The inverse-distance sum at C in dichlorocarbene from energy bounds alone

Dichlorocarbene, CCl₂, lies in the yz plane, with z pointing from C along the bisector of its two equal bonds. It has C–Cl = 1.74 Å and ∠ClCCl = 109°. Ĥ is the Coulomb Hamiltonian of 14 electrons (26 more are frozen) in 10 orbitals: 7a₁² 6b₂² 8a₁² 2b₁² 2a₂² 7b₂² 9a₁² of Hartree–Fock (RHF) in cc-pVDZ, and the 3 virtual combinations closest to the STO-3G space. Its rounded integrals define a finite-basis problem, not the continuum one. Energies are in mEh, with totals counted from E(RHF) = −956.763 Eh. The Fock levels are 7a₁ −809 (61% on Cl), 6b₂ −613 (73% on Cl), 8a₁ −580 (74% on Cl), 2b₁ −552 (85% on Cl), 2a₂ −485 (100% on Cl), 7b₂ −470 (100% on Cl), 9a₁ −406 (54% on C), 3b₁ 102 (85% on C), 10a₁ 284 (54% on C) and 8b₂ 343 (62% on C). Percentages are uncertified weights of orbitals on sets of like atoms and, below, of vectors in excitations i → a of the RHF determinant (only the largest are listed).

ψ is the lowest of 1294 ¹A₁ states (in C₂v), and A is the inverse-distance sum at C, Σ1/r over the active electrons, with r measured from the C nucleus (in a₀⁻¹). Operators are projected on these states. Enclose ⟨A⟩ in ψ from the concavity of the lowest energy of Ĥ + λA, using a sharp floor under the second level and these trial states, found anew at each λ in fixed orbitals: Ritz vectors in the Hartree–Fock determinant's Krylov spaces. Bounds are rounded outwards. Widths are taken from the printed bounds; other table entries, intermediate steps and diagnostics use unrounded values.

As exceptions, the worked example's bounds on ⟨A⟩, its δ, each λ* and ratios quoted in the text come from the printed numbers. The Ritz bound U is rounded up, and Temple's L down.

Shell by shell, RHF gives 2×0.5541 (7a₁) + 2×0.4488 (6b₂) + 2×0.4178 (8a₁) + 2×0.3488 (2b₁) + 2×0.2845 (2a₂) + 2×0.2862 (7b₂) + 2×0.5756 (9a₁) ≈ 5.832. A's spectrum lies between A₋ = 5.1 and A₊ = 8.91. With ψ as a trial state, the lowest ¹A₁ level of Ĥ + λ(A − 5.83) obeys E₀(λ) ≤ E₀(0) + λ(⟨A⟩ − 5.83). So ⟨A⟩ is enclosed by a Ritz bound U ≥ E₀(0) and Temple's L = E − σ²/(β − E) ≤ E₀(±λ), where E and σ are a trial state's mean energy and spread. β is the second level (at λ = 0, 51% 2b₁ → 3b₁) rounded down, and is proved by an untimed Cholesky factorization after lifting the lowest state. λ is in mEh per a₀⁻¹.

Krylov 6 (6 functions) has U = −66.01. At λ = 100, L = −63.011 − 34.447²/(265 + 63.011) ≈ −66.63, so ⟨A⟩ ≥ 5.83 + (−66.63 + 66.01)/100 ≈ 5.82. At λ = −100, L = −75.680 − 35.613²/(212 + 75.680) ≈ −80.09, so ⟨A⟩ ≤ 5.83 + (−66.01 + 80.09)/100 ≈ 5.98.
λ | E | σ | β | L | ⟨A⟩
−500 | −186.46 | 58.1 | 31 | −202.00 | ≤ 6.11
−200 | −92.30 | 39.4 | 177 | −98.07 | ≤ 6.00
−100 | −75.68 | 35.6 | 212 | −80.09 | ≤ 5.98
−50 | −70.00 | 34.6 | 228 | −74.01 | ≤ 5.99
−20 | −67.41 | 34.2 | 236 | −71.27 | ≤ 6.10
0 | −66.01 | 34.1 | 241 | −69.81 | –
20 | −64.89 | 34.1 | 247 | −68.62 | ≥ 5.69
50 | −63.70 | 34.1 | 254 | −67.37 | ≥ 5.80
100 | −63.01 | 34.4 | 265 | −66.63 | ≥ 5.82
200 | −66.36 | 35.8 | 280 | −70.06 | ≥ 5.80
500 | −111.08 | 43.0 | 279 | −115.83 | ≥ 5.73

Summed over excited states, the uncertified curvature −E₀″(0) is χ = 2×0.0943²/382 (44% 9a₁ → 10a₁) + 2×0.204²/813 (21% 2b₁ 7b₂ → 3b₁ 8b₂) + 2×0.318²/818 (28% 7a₁ → 10a₁) + 2×0.136²/835 (16% 7b₂ 9a₁ → 10a₁ 8b₂) + … ≈ 0.000676. If the uncertainty δ = U − L(0) = 3.80 and χ stayed constant, ±λ would give a width of 2δ/λ + χλ, which is least, 0.14, at λ* = √(7.60/0.000676) ≈ 110. Of the actual 0.16, rounding aside, about 46% comes from curvature, 42% from the errors of L and the rest from the error of U. Upper bounds E cannot replace L: doing so at λ = ±2 would claim [5.89218, 5.89352], and miss the true 5.89403.

For each trial space, trying round λ in a range set by λ*, the excitation gap and A's spread, and with the width in units of 0.0625, the distance from RHF's 5.8315 to the uncertified true 5.8940:
trial | dimension | ms each | δ | λ* | best λ tried | lower | upper | width
RHF | 1 | <0.1 | 340 | 1000 | 500, −200 | A₋ | 8.6 | 56
Krylov 2 | 2 | 4 | 61 | 420 | 500, −200 | 5.51 | 6.33 | 13
Krylov 4 | 4 | 8 | 11 | 180 | ±200 | 5.77 | 6.04 | 4.3
Krylov 6 | 6 | 11 | 3.8 | 110 | ±100 | 5.82 | 5.98 | 2.6
Krylov 8 | 8 | 16 | 1.1 | 57 | ±50 | 5.856 | 5.936 | 1.3
Krylov 12 | 12 | 27 | 0.013 | 6.2 | ±5 | 5.8897 | 5.8984 | 0.14
Krylov 16 | 16 | 37 | 0.00048 | 1.2 | ±1 | 5.8932 | 5.8949 | 0.027

From Krylov 6 to Krylov 16, δ shrinks 7900-fold and the width 94-fold. The RHF value, 5.83153, is first excluded by Krylov 8, and Krylov 16 proves that correlation in this space raises ⟨A⟩ by 0.0616 to 0.0634 a₀⁻¹. Of the uncertified shift, 0.0625, changes of occupation (chiefly 6b₂ −0.025, 9a₁ −0.045, 3b₁ +0.068, 10a₁ +0.034 and 8b₂ +0.034) supply 0.0453. The other 0.0172 is off-diagonal, A_pq times the density matrix, with its largest terms from 2b₁–3b₁ (2×0.178×0.0858 ≈ 0.031), 9a₁–10a₁ (2×0.113×(−0.0554) ≈ −0.013) and 7a₁–10a₁ (2×0.226×0.0269 ≈ 0.012).

Varying C–Cl, with new orbitals but λ kept near its best value above, Krylov 16 gives:
C–Cl | RHF value | β − U | δ | λ | lower | upper
1.50 Å | 6.2 | 347 | 0.00039 | ±1 | 6.2404 | 6.2419
1.74 Å | 5.832 | 308 | 0.00048 | ±1 | 5.8932 | 5.8949
2.00 Å | 5.514 | 203 | 0.0083 | ±5 | 5.5997 | 5.6070
2.30 Å | 5.223 | 120 | 0.10 | ±5 | 5.330 | 5.376
2.80 Å | 4.873 | 52 | 1.7 | ±5 | 4.76 | 5.45

So ⟨A⟩ falls at each step up to 2.30 Å.